Temple and Schur bounds for Ni₃Cr₂ as an edge-capped square

Sites 1, 2 are Cr³⁺ (s = 3/2); sites 3, 4, 5 are Ni²⁺ (s = 1). H = Σ J Sᵢ·Sⱼ over 6 bonds (model values, cm⁻¹):
J = 24 on 1–5
J = 20 on 2–5, 3–4
J = 10 on 1–2
J = −4 on 1–4, 2–3
Bound E(S), the lowest energy of total spin S, and find the ground state's spin.

Bounds are rounded outwards (lower ones down, upper ones up), and the squared elements w and the terms of Schur's sum are rounded up. Errors and differences come from the printed numbers.

With S(…) summing spins, H is H₀ = 10 S₁·S₂ + 20 S(1,2)·S₅ + 20 S₃·S₄ plus V = −4 S₁·S₄ + 4 S₁·S₅ − 4 S₂·S₃. If S(1,2), S(1,2,5) and S(3,4) have spins a, b and c, H₀ has Kambe's levels ε = −5 a(a+1) + 10 b(b+1) + 10 c(c+1) − 97.5. Piece by piece,
  −4 S₁·S₄ ≥ −4×(3/2)×1 = −6
  4 S₁·S₅ ≥ −4×1×(3/2 + 1) = −10
  −4 S₂·S₃ ≥ −4×(3/2)×1 = −6
So V ≥ −6 − 10 − 6 = −22.

By Weyl, a sector's nth level is at least its nth ε − 22; ρ is this bound for n = 2. Its first Kambe state has ⟨H⟩ = η ≥ E, where each bond of V adds J × projection factors × the dot product of the groups it joins. V's squared elements w to other states follow from 6j symbols, and only nonzero ones are listed. Temple gives E ≥ η − Σw/(ρ − η) if η < ρ. The Schur complement gives E ≥ L if L < ρ and Σ w/(ε − 22 − L) ≤ η − L.

S = 1, 18 multiplets: (a, b, c) = (2, 1, 0) at ε = −107.5, (1, 0, 1) at −87.5, (1, 1, 0) at −87.5, (2, 1, 1) at −87.5, …
  η = −107.5 + 0 + 4×(1/2)×(−3) + 0 = −113.5, and ρ = −109.5.
  To (1, 0, 1) at −87.5: w = (−4 − 4)²×4/9 < 28.45
  To (1, 1, 0) at −87.5: w = 4²×1 = 16
  To (3, 2, 1) at −77.5: w = (−4 − 4)²×7/10 = 44.8
  To (1, 1, 1) at −67.5: w = (−4 − 4)²×1/3 < 21.34
  To (1, 2, 1) at −27.5: w = (−4 − 4)²×1/45 < 1.423
  Temple: E ≥ −113.5 − 112.013/4 ≥ −141.51, worse than Weyl's −129.5.
  Schur: L = −120.43 works, as 28.45/10.93 + 16/10.93 + 44.8/20.93 + 21.34/30.93 + 1.423/70.93 ≤ 2.603 + 1.464 + 2.141 + 0.69 + 0.021 = 6.919 ≤ 6.93.

S = 0, 7 multiplets: (a, b, c) = (1, 0, 0) at ε = −107.5, (2, 1, 1) at −87.5, (1, 1, 1) at −67.5, (0, 1, 1) at −57.5, …
  η = −107.5 + 0 + 4×(1/2)×(−2) + 0 = −111.5, and ρ = −109.5.
  To (2, 1, 1) at −87.5: w = (−4 − 4)²×4/3 < 85.34
  To (0, 1, 1) at −57.5: w = (−4 − 4)²×5/6 < 53.34
  Temple: E ≥ −111.5 − 138.68/2 ≥ −180.84, worse than Weyl's −129.5.
  Schur: L = −120.54 works, as 85.34/11.04 + 53.34/41.04 ≤ 7.731 + 1.3 = 9.031 ≤ 9.04.

S = 2, 21 multiplets: (a, b, c) = (3, 2, 0) at ε = −97.5, (2, 1, 1) at −87.5, (3, 2, 1) at −77.5, (1, 1, 1) at −67.5, …
  η = −97.5 + 0 + 4×(1/2)×(−4) + 0 = −105.5, and ρ = −109.5.
  To (2, 1, 1) at −87.5: w = (−4 − 4)²×21/50 = 26.88
  To (2, 2, 0) at −67.5: w = 4²×7/10 = 11.2
  To (2, 2, 1) at −47.5: w = (−4 − 4)²×7/90 < 4.978
  To (2, 3, 1) at 12.5: w = (−4 − 4)²×1/450 < 0.1423
  Temple fails, as η ≥ ρ.
  Schur: L = −113.26 works, as 26.88/3.76 + 11.2/23.76 + 4.978/43.76 + 0.1423/103.76 ≤ 7.149 + 0.472 + 0.114 + 0.002 = 7.737 ≤ 7.76.

Diagonalization certifies −117.0953 ≤ E(1) ≤ −117.0952. Errors from that upper end, relative to η − E ≈ −113.5 + 117.0952 = 3.5952, with Schur and Ritz keeping the lowest Kambe states exactly:
  Weyl: ≥ −129.5 (345%)
  Temple: ≥ −141.51 (679%)
  1 state: ≥ −120.43 (93%), ≤ −113.5 (100%)
  4 states: ≥ −118.55 (40%), ≤ −115.33 (49%)
  6 states: ≥ −117.53 (12%), ≤ −116.40 (19%)
  10 states: ≥ −117.107 (0.33%), ≤ −117.057 (1.1%)
  16 states: ≥ −117.0953 (<0.01%), ≤ −117.0950 (<0.01%)
Second-order perturbation theory, −113.5 − 28.45/20 − 16/20 − 44.8/30 − 21.34/40 − 1.423/80 ≈ −117.77, is too low by 19% of η − E.

For other spins Weyl gives E(3) ≥ −99.5 from (3, 2, 1), E(4) ≥ −59.5 from (3, 2, 2), E(5) ≥ 0.5 from (3, 3, 2), and no less for the rest. That leaves S = 0 and 1 open. With every sector diagonalized, E(1) ≤ −117.0952 and any other spin has E ≥ −115.527, so 1 is lowest, by at least 1.5682 cm⁻¹.